Moment hierarchy for the spin-1/2 anisotropic XY model on the line graph of the ruby lattice, J = (1, 1, 1, 1), η = 0.5

Spins 1/2 with Pauli matrices X, Y, Z sit on the infinite line graph of the ruby lattice (a site on each of its bonds, with two sites joined if those bonds meet). Its 2D cell has twelve sites (A1 to A6, B1 to B6), and B5(−1,0) is B5 shifted by (−1,0) cells. Each cell's 36 bonds form four symmetry classes:
class 1, J₁ = 1: A1–B1, A1–B2, A2–B5(−1,0), A2–B6, A3–B1, A3–B2, A4–B3, A4–B4(0,1), A5–B3(0,−1), A5–B4, A6–B5, A6–B6(1,0) (making squares)
class 2, J₂ = 1: A1–B3, A1–B6, A2–B1, A2–B3(−1,0), A3–B4, A3–B5, A4–B2, A4–B6(0,1), A5–B1, A5–B5(0,−1), A6–B2, A6–B4(1,0) (making dodecagons)
class 3, J₃ = 1: A1–A2, A1–A4, A2–A5(−1,1), A3–A5, A3–A6, A4–A6(−1,1) (making hexagons)
class 4, J₄ = 1: B1–B4, B1–B6, B2–B3, B2–B5, B3–B5, B4–B6 (making triangles)
H = Σ J (XᵢXⱼ + η YᵢYⱼ) counts each bond once, with η = 0.5. Bound the ground-state energy per site, e.

Bounds and proved ranges are rounded outwards (lower ends down, upper ends up). Gaps and percentages come from the printed numbers.

Let x₁, x₂, x₃, x₄ be the means of ⟨XX⟩ over each class and y₁, y₂, y₃, y₄ those of ⟨YY⟩ over each class. Then e = x₁ + x₂ + 0.5 x₃ + 0.5 x₄ + 0.5 y₁ + 0.5 y₂ + 0.25 y₃ + 0.25 y₄. Squares give a first bound. Products are symmetrized, so that anticommuting strings cancel, and a string outside H is bounded by ±1.
Call A1 site 0 and B1, B2, B3, B6, A2, A4 sites 1 to 6, with T₁ = X₀X₁+X₀X₂, T₂ = X₀X₃+X₀X₄, T₃ = X₀X₅+X₀X₆, T₄ = Y₀Y₁+Y₀Y₂, T₅ = Y₀Y₃+Y₀Y₄ and T₆ = Y₀Y₅+Y₀Y₆. For V = 5.1 + T₁ + T₂ + 0.79 T₃ + 0.56 T₄ + 0.56 T₅ + 0.42 T₆,
  0 ≤ V² = 26.01 + 10.2 T₁ + 10.2 T₂ + 8.058 T₃ + 5.712 T₄ + 5.712 T₅ + 4.284 T₆ + T₁² + 2T₁T₂ + 1.58 T₁T₃ + 1.12 T₁T₄ + 1.12 T₁T₅ + 0.84 T₁T₆ + T₂² + 1.58 T₂T₃ + 1.12 T₂T₄ + 1.12 T₂T₅ + 0.84 T₂T₆ + 0.6241 T₃² + 0.8848 T₃T₄ + 0.8848 T₃T₅ + 0.6636 T₃T₆ + 0.3136 T₄² + 0.6272 T₄T₅ + 0.4704 T₄T₆ + 0.3136 T₅² + 0.4704 T₅T₆ + 0.1764 T₆².
On average T₁ = 2x₁, T₂ = 2x₂, T₃ = 2x₃, T₄ = 2y₁, T₅ = 2y₂, T₆ = 2y₃, T₁² ≤ 4, T₁T₂ ≤ 2 + 2x₄, T₁T₃ ≤ 2 + 2x₂, T₁T₄ ≤ 2, T₁T₅ = 0, T₁T₆ = 0, T₂² ≤ 4, T₂T₃ ≤ 2 + 2x₁, T₂T₄ = 0, T₂T₅ ≤ 2, T₂T₆ = 0, T₃² ≤ 4, T₃T₄ = 0, T₃T₅ = 0, T₃T₆ ≤ 2, T₄² ≤ 4, T₄T₅ ≤ 2 + 2y₄, T₄T₆ ≤ 2 + 2y₂, T₅² ≤ 4, T₅T₆ ≤ 2 + 2y₁ and T₆² ≤ 4, so 23.56 x₁ + 23.56 x₂ + 16.116 x₃ + 4x₄ + 12.3648 y₁ + 12.3648 y₂ + 8.568 y₃ + 1.2544 y₄ ≥ −58.984.
Call B1 site 0 and A1, A3, A2, A5, B4, B6 sites 1 to 6, with T₁ = X₀X₁+X₀X₂, T₂ = X₀X₃+X₀X₄, T₃ = X₀X₅+X₀X₆, T₄ = Y₀Y₁+Y₀Y₂, T₅ = Y₀Y₃+Y₀Y₄ and T₆ = Y₀Y₅+Y₀Y₆. For V = 4.48 + 0.91 T₁ + 0.91 T₂ + T₃ + 0.47 T₄ + 0.47 T₅ + 0.54 T₆,
  0 ≤ V² = 20.0704 + 8.1536 T₁ + 8.1536 T₂ + 8.96 T₃ + 4.2112 T₄ + 4.2112 T₅ + 4.8384 T₆ + 0.8281 T₁² + 1.6562 T₁T₂ + 1.82 T₁T₃ + 0.8554 T₁T₄ + 0.8554 T₁T₅ + 0.9828 T₁T₆ + 0.8281 T₂² + 1.82 T₂T₃ + 0.8554 T₂T₄ + 0.8554 T₂T₅ + 0.9828 T₂T₆ + T₃² + 0.94 T₃T₄ + 0.94 T₃T₅ + 1.08 T₃T₆ + 0.2209 T₄² + 0.4418 T₄T₅ + 0.5076 T₄T₆ + 0.2209 T₅² + 0.5076 T₅T₆ + 0.2916 T₆².
On average T₁ = 2x₁, T₂ = 2x₂, T₃ = 2x₄, T₄ = 2y₁, T₅ = 2y₂, T₆ = 2y₄, T₁² ≤ 4, T₁T₂ ≤ 2 + 2x₃, T₁T₃ ≤ 2 + 2x₂, T₁T₄ ≤ 2, T₁T₅ = 0, T₁T₆ = 0, T₂² ≤ 4, T₂T₃ ≤ 2 + 2x₁, T₂T₄ = 0, T₂T₅ ≤ 2, T₂T₆ = 0, T₃² = 2 + 2x₄, T₃T₄ = 0, T₃T₅ = 0, T₃T₆ ≤ 2, T₄² ≤ 4, T₄T₅ ≤ 2 + 2y₃, T₄T₆ ≤ 2 + 2y₂, T₅² ≤ 4, T₅T₆ ≤ 2 + 2y₁ and T₆² = 2 + 2y₄, so 19.9472 x₁ + 19.9472 x₂ + 3.3124 x₃ + 19.92 x₄ + 9.4376 y₁ + 9.4376 y₂ + 0.8836 y₃ + 10.26 y₄ ≥ −50.1336.
Multiplying by 0.02513 and 0.02005 and adding gives e ≥ −2.48745 + R, with the remainder R = 0.008 x₁ + 0.008 x₂ + 0.0286 x₃ + 0.00009 x₄ + 0.00005 y₁ + 0.00005 y₂ + 0.01697 y₃ + 0.01277 y₄ (rounded away from zero). Since x₁ ≥ −1, x₂ ≥ −1, x₃ ≥ −1, x₄ ≥ −1, y₁ ≥ −1, y₂ ≥ −1, y₃ ≥ −1 and y₄ ≥ −1, R ≥ −0.07453. So e ≥ −2.5620.

Any state bounds e from above. These repeat a unit along the given cell vectors, perhaps with commuting or disjoint gates on top, so that interval arithmetic can evaluate them on the infinite lattice.
optimized unit | repeated by | e ≤
twelve unentangled spins | (1,0) (0,1) | −1 + 10⁻⁶
twelve spins with 36 commuting gates exp(−iθSᶻSᶻ), one a bond, in local axes | (1,0) (0,1) | −1.0992
one 13-site and one 11-site cluster | (1,0) (1,−2) | −1.0855
one 13-site and one 11-site cluster joined by three 4-site and two 3-site gates | (1,0) (1,−2) | −1.1096

The matrix ⟨P†Q⟩ over any list of operators is positive semidefinite in every state. A ground state averaged over symmetries keeps its energy, so entries can be equated under translations and 12 point operations, and many vanish or coincide by spin symmetries and time reversal. Optimizing over the remaining entries, or moments, is a semidefinite program, whose dual certificate is verified in interval arithmetic. Lists are centred on A1 and B1, with 1 included, and reach is the sum of an operator's sites' distances from the centre, in bonds. For example, with A1, B1, B3, A2 as sites 0 to 3, the matrix's real part includes
P \ Q | X₀ | X₁ | X₂ | iZ₀Y₂ | iZ₀Y₃
X₀ | 1 | x₁ | x₂ | y₂ | y₃
X₁ | x₁ | 1 | ⟨X₁X₂⟩ | 0 | 0
X₂ | x₂ | ⟨X₁X₂⟩ | 1 | −⟨Z₀Z₂⟩ | 0
iZ₀Y₂ | y₂ | 0 | −⟨Z₀Z₂⟩ | 1 | ⟨Y₂Y₃⟩
iZ₀Y₃ | y₃ | 0 | 0 | ⟨Y₂Y₃⟩ | 1

rung | operators added (how many at each centre) | moments | e ≥ | relative gap to −1.1096 | seconds
1 | X, Y, Z to reach 1 (21+21); H's own bond strings to reach 1 (12+12) | 42 | −1.2573 | 13% | <0.1
2 | X, Y, Z to reach 2 (66+60); H's own bond strings to reach 3 (60+58) | 674 | −1.2573 | 13% | 0.2
3 | other Pauli strings on bonds to reach 2 (84+91) | 1312 | −1.2286 | 11% | 0.8
4 | X, Y, Z to reach 7 (657+627); other Pauli strings on bonds to reach 3 (210+203) | 4161 | −1.2189 | 9.9% | 33

Starting from rung 3's −1.2286, each group of operators is either dropped or extended by one shell, and the extensions' gains were used to choose rung 4:
operators | e ≥ if dropped | next reach (how many) | moments | e ≥ if extended
X, Y, Z | −1.2564 | 3 (135+126) | 1462 | −1.2201
H's own bond strings | −1.2286 | 4 (100+90) | 1840 | −1.2286
other Pauli strings on bonds | −1.2573 | 3 (210+203) | 2886 | −1.2208
Dropping other Pauli strings on bonds costs most, 0.0287 or 24% of that rung's gap. Of the extensions that were run, that of X, Y, Z gains most, 0.0085 or 7.1% of that rung's gap.

Rung 4 raises the −2.5620 worked out above to −1.2189, with a separate certificate that isn't printed. So −1.2189 ≤ e ≤ −1.1096, which is 0.1096 to 0.2189 below the unentangled state's −1. Diagonalizing 12 sites with periods (1,0) (0,1) gives an uncertified −1.1701. Minimizing and maximizing a mean under rung 3 and e ≤ −1.1096 bounds it too.
symmetry-averaged mean | rung 4, uncertified | best trial state | proved range
x₁ | −0.397 | −0.343 | −0.978 to 0.486
x₂ | −0.314 | −0.423 | −0.979 to 0.486
x₃ | −0.183 | −0.156 | not run
x₄ | −0.179 | −0.151 | not run
y₁ | −0.274 | −0.148 | not run
y₂ | −0.228 | −0.133 | not run
y₃ | −0.165 | −0.098 | not run
y₄ | −0.141 | −0.097 | −0.334 to 0.617
XX on A1–A3 (2 steps) | 0.142 | not run | −0.914 to 0.976
XX on A1–B4 (2 steps) | 0.159 | not run | −0.950 to 0.593
XX on A1–B1(0,1) (3 steps) | −0.059 | not run | −0.981 to 0.977
XX on A1–A3(−1,1) (3 steps) | −0.018 | not run | not run
XX on A1–B3(−1,1) (4 steps) | 0.009 | not run | not run

At other values of η, rung 3 and a state with commuting gates, its repeating unit and angles chosen afresh for each row, give these bounds, beside some of the rung's uncertified means:
η | e ≥ | e ≤ | relative gap | y₁ | y₂ | y₃ | y₄ | XX on A1–A3
−0.1 | −1.0245 | −1.0062 | 1.8% | 0.20 | 0.19 | 0.18 | 0.16 | 0.10
0.1 | −1.0159 | −1.0053 | 1.1% | −0.11 | −0.11 | −0.08 | −0.05 | 0.27
0.3 | −1.1045 | −1.0413 | 6.1% | −0.22 | −0.21 | −0.14 | −0.10 | 0.13
0.7 | −1.3705 | −1.1709 | 17% | −0.31 | −0.29 | −0.16 | −0.12 | 0.09
0.9 | −1.5232 | −1.2518 | 22% | −0.33 | −0.31 | −0.16 | −0.13 | 0.08
1.3 | −1.8490 | −1.5574 | 19% | −0.36 | −0.34 | −0.16 | −0.14 | 0.07